Grand potential of free fermions on a three-dimensional net with coordination 6 and 8 at T = 1

The infinite net has sites A, B and C in each cell (r₁,r₂,r₃). The bonds are A–B, A–B(1,0,0), A–C, A–C(0,0,−1), A–C(1,0,−1), A–C(0,−1,−1), B–C, B–C(−1,0,0), B–C(0,1,0), B–C(0,0,−1) and their translates, where a bare letter means cell 0. Spinless fermions hop with the one-particle matrix h, whose elements are −1 on every bond, at zero chemical potential. With Boltzmann's constant 1, bound W = −T ln 2 − Ω, where Ω is the grand potential per site.

Bounds are rounded outwards (lower ones down, upper ones up), and the gaps between them come from the printed numbers.

Over h's eigenvalues ε, Ω = ⟨ε⟩/2 − T⟨ln 2cosh(ε/2T)⟩. So W is the mean of g(x) = ln cosh((1/2)√x) over the spectrum of x = h². As a sum of T ln(1 + x/ν²) over Matsubara frequencies ν, g has derivatives of alternating sign. The absolute entries of h map the site weights (4, 4, 5) to (28, 28, 32), at most 7 times as much, so x ≤ 49.

Summing the squares in a row of hᵏ gives the diagonal of h²ᵏ.
At A and B, h²: 6×1² = 6; h⁴: 6² + 9×2² + 20×1² = 92; h⁶: 2×17² + 2×16² + 2×13² + 8² + 4×5² + 20×4² + 4×3² + 30×2² + 8×1² = 2076.
At C, h²: 8×1² = 8; h⁴: 8² + 14×2² + 12×1² = 132; h⁶: 4×17² + 4×16² + 8² + 8×5² + 24×4² + 4×3² + 28×2² + 8×1² = 2984.

For k = 0, 1, …, the moments mₖ = ⟨xᵏ⟩ begin 1, 20/3, 316/3, 7136/3, 66020, 6235240/3, 212494672/3, 7627150208/3. The means of (49 − x)xᵏ begin 127/3, 664/3, 8348/3, 151604/3, 3469700/3, 31010696.

A Gauss, Radau or Lobatto rule replaces the spectrum by a few weighted nodes with the same moments up to order K, fixing none, one or both ends of x's range as nodes. The others are the roots of a polynomial that is orthogonal under the weight which vanishes at those ends. The rule integrates a Hermite interpolant of g, whose remainder has one sign, so rules with a node at 0 give lower bounds and the others upper bounds.
K = 1: Lobatto gives (127/147) g(0) + (20/147) g(49), so W ≥ 0.382.
   Gauss gives g(20/3), so W ≤ 0.671.
K = 2: Radau gives (137/237) g(0) + (100/237) g(79/5), so W ≥ 0.553.
   Radau gives 0.9671 g(664/127) + 0.03286 g(49) ≈ 0.5289 + 0.0923, so W ≤ 0.622.
K = 3: Lobatto gives 0.50466 g(0) + 0.48328 g(2087/166) + 0.012055 g(49) ≈ 0 + 0.5356 + 0.0338, so W ≥ 0.569.
   Gauss, from the roots of 137x² − 3772x + 10716, gives 0.8365 g(3.217) + 0.1635 g(24.32) ≈ 0.2991 + 0.2910, so W ≤ 0.591.
K = 4: Radau, from the roots of 2679x² − 106639x + 729029, gives 0.4119 g(0) + 0.52027 g(8.7676) + 0.067826 g(31.038) ≈ 0 + 0.43590 + 0.14218, so W ≥ 0.5780.
   Radau, from the roots of 154825x² − 3427659x + 7743988, gives 0.768321 g(2.55387) + 0.22600 g(19.585) + 0.0056786 g(49) ≈ 0.22290 + 0.34612 + 0.01594, so W ≤ 0.5850.
K = 5: Lobatto, from the roots of x² − 33.52x + 193.1, gives 0.37394 g(0) + 0.52073 g(7.390) + 0.10243 g(26.13) + 0.0029008 g(49) ≈ 0 + 0.3801 + 0.1914 + 0.0081, so W ≥ 0.5796.
   Gauss, from the roots of 900871x³ − 45903734x² + 521694009x − 785638564, gives 0.6604 g(1.773) + 0.3042 g(13.97) + 0.03540 g(35.21) ≈ 0.1367 + 0.3648 + 0.0806, so W ≤ 0.5821.

Gaps are relative to the last row's midpoint, W ≈ 0.581, and some odd K are skipped.
K | W ≥ | W ≤ | gap/W
6 | 0.58066 | 0.58149 | 0.14%
7 | 0.58084 | 0.58114 | 0.052%
8 | 0.58095 | 0.58107 | 0.021%
10 | 0.580994 | 0.581010 | 0.0028%
12 | 0.5809997 | 0.5810019 | 0.00038%
14 | 0.58100049 | 0.58100080 | 5.3×10⁻⁵%
These rules and 14 exact moments took 0.4 s. The high-temperature series begins 5/6 − 79/144 + 223/270 − 56117/32256 ≈ −0.6291, with growing terms from the second on. Over a range of T, K = 8 gives:
T | W ≥ | W ≤
4 | 0.200476 | 0.200477
2 | 0.365430 | 0.365431
1 | 0.58095 | 0.58107
1/2 | 0.7753 | 0.7798
1/4 | 0.898 | 0.922

Now reverse the hopping's sign on the B–C(−1,0,0) and B–C(0,1,0) bonds.
At A, h²: 6×1² = 6; h⁴: 6² + 4×2² + 20×1² = 72; h⁶: 2×13² + 2×12² + 2×11² + 4² + 2×3² + 26×2² + 14×1² = 1020.
At B, h²: 6×1² = 6; h⁴: 6² + 3×2² + 20×1² = 68; h⁶: 2×12² + 4×11² + 4² + 26×2² + 16×1² = 908.
At C, h²: 8×1² = 8; h⁴: 8² + 5×2² + 12×1² = 96; h⁶: 2×13² + 4×12² + 2×11² + 4² + 2×3² + 28×2² + 18×1² = 1320.
The moments become 1, 20/3, 236/3, 3248/3, 49132/3, 794600/3, …, first differing at m₂. With the same K for both models, it takes K = 3 to prove that this lowers Ω, by W ≥ 0.600 against the old bound, W ≤ 0.591.